Hydrogen in a lens-shaped cavity and an electric field

Hard paraboloids keep an electron to r + z < 4 and r − z < 8, with H = −½∇² − 1/r + 0.2z, in atomic units. Enclose E, the lowest level with L_z = 2, in the 3D continuum.

Bounds are rounded outwards (lower ones down, upper ones up), as are the least and greatest ratios before they are added. Gaps come from the printed numbers.

The cavity runs from z = −4 to 2, so the free atom gives E ≥ −1/18 − 0.8.

With ξ = r + z, η = r − z and ψ = (x + iy)² f(ξ)g(η), r(H − ε)ψ/ψ = α(ξ) + β(η) − 1, where
  αf = −ξf″ − 3f′ + (0.05ξ² − ½εξ)f,
  βg = −ηg″ − 3g′ + (−0.05η² − ½εη)g.
For positive f and g that vanish at the wall, min α + min β ≥ 1 proves E ≥ ε, and max α + max β ≤ 1 proves E ≤ ε, since (H − ε)ψ/ψ then has one sign (Barta). Put ξ = 4t in f and η = 8t in g, with derivatives in t from now on. When a quotient's numerator and denominator are expanded in t^j(1 − t)^(n − j), it is a weighted mean of the ratios of their coefficients.

At ε = 0.23:
  αf = −0.25t f″ − 0.75f′ − (0.46t − 0.8t²)f, and a finite α needs f″(1) = −3f′(1),
  f = (1 − t)(8 − 10t + 5t² − t³) = 8 − 18t + 15t² − 6t³ + t⁴,
  α = (13.5 − 20.18t + 17t² − 10.3t³ + 4.46t⁴ − 0.8t⁵)/(8 − 10t + 5t² − t³),
  with ratios 13.5/8 ≈ 1.6875, 47.32/30 ≈ 1.5773, 71.28/45 ≈ 1.5840, 54.62/34 ≈ 1.6065, 21.64/13 ≈ 1.6646, 3.68/2 ≈ 1.8400.
  βg = −0.125t g″ − 0.375g′ − (0.92t + 3.2t²)g, and a finite β needs g″(1) = −3g′(1),
  g = (1 − t)(4 + 10t + 7t² + 4t³ − 17t⁴ − 5t⁵ + 7t⁶) = 4 + 6t − 3t² − 3t³ − 21t⁴ + 12t⁵ + 12t⁶ − 7t⁷,
  β = (−2.25 − 2.93t − 15.625t² + 30.935t³ − 9.205t⁴ − 52.285t⁵ + 59t⁶ + 9.56t⁷ − 22.4t⁸)/(4 + 10t + 7t² + 4t³ − 17t⁴ − 5t⁵ + 7t⁶),
  with ratios −2.25/4 ≈ −0.5625, −20.93/42 ≈ −0.4983, −99.135/189 ≈ −0.5245, −250.345/480 ≈ −0.5216, −348.955/738 ≈ −0.4728, −320.805/681 ≈ −0.4711, −202.64/357 ≈ −0.5676, −43.7/95 ≈ −0.4600, −5.2/10 ≈ −0.5200.
Since 1.577 − 0.568 > 1, E ≥ 0.23.

At ε = 0.3:
  αf = −0.25t f″ − 0.75f′ − (0.6t − 0.8t²)f,
  f = (1 − t)(23 − 25t + 7t² + 2t³ − t⁴) = 23 − 48t + 32t² − 5t³ − 3t⁴ + t⁵,
  α = (36 − 41.8t + 24.15t² − 15.45t³ + 4.4t⁴ + 2.2t⁵ − 0.8t⁶)/(23 − 25t + 7t² + 2t³ − t⁴),
  with ratios 36/23 ≈ 1.565, 174.2/113 ≈ 1.542, 355.15/227 ≈ 1.565, 383.15/240 ≈ 1.596, 224.95/142 ≈ 1.584, 68.25/45 ≈ 1.517, 8.7/6 ≈ 1.450.
  βg = −0.125t g″ − 0.375g′ − (1.2t + 3.2t²)g,
  g = (1 − t)(2 + 6t + 5t² + 2t³ − 9t⁴ − 5t⁵ + 5t⁶) = 2 + 4t − t² − 3t³ − 11t⁴ + 4t⁵ + 10t⁶ − 5t⁷,
  β = (−1.5 − 2.9t − 8.475t² + 12.925t³ + 2.225t⁴ − 34.975t⁵ + 34.8t⁶ + 10t⁷ − 16t⁸)/(2 + 6t + 5t² + 2t³ − 9t⁴ − 5t⁵ + 5t⁶),
  with ratios −1.5/2 ≈ −0.750, −14.9/22 ≈ −0.677, −70.775/103 ≈ −0.687, −182.825/270 ≈ −0.677, −266.775/426 ≈ −0.626, −251.825/401 ≈ −0.628, −157.55/213 ≈ −0.740, −34.95/57 ≈ −0.613, −3.9/6 ≈ −0.650.
Since 1.60 − 0.61 < 1, E ≤ 0.3.

Polynomials fitted to flatten α and β do better, and are checked exactly. Numerical solutions guide the fits and each ε. The ranges are taken at ε ≈ E, and gaps are relative to the rise 0.324 above the free level. Degree 2 gave no enclosure.
degree | range of α | range of β | lower | upper | relative gap | seconds
3 | 0.15 | 1.2 | −0.03 | 0.52 | 1.7 | 0.2
4 | 0.052 | 0.48 | 0.19 | 0.44 | 0.77 | 0.2
6 | 8.0e-4 | 0.036 | 0.261 | 0.274 | 0.040 | 0.1
8 | 1.6e-5 | 0.0030 | 0.26752 | 0.26853 | 0.0031 | 0.2
11 | 9.0e-9 | 1.5e-5 | 0.2680371 | 0.2680420 | 1.5e-5 | 0.2
15 | 1.3e-13 | 2.6e-9 | 0.26803957124 | 0.26803957213 | 2.7e-9 | 0.3
α and β approach the separation constants 1.589 and −0.589 (uncertified).

Varying the coefficient of z:
coefficient of z | lower | upper
−0.2 | 0.769987 | 0.769988
0 | 0.551641 | 0.551642
0.2 | 0.268039 | 0.268040
0.4 | −0.068575 | −0.068574
E is concave in that coefficient, so at 0.2 the chords give −1.69 ≤ ⟨z⟩ ≤ −1.41.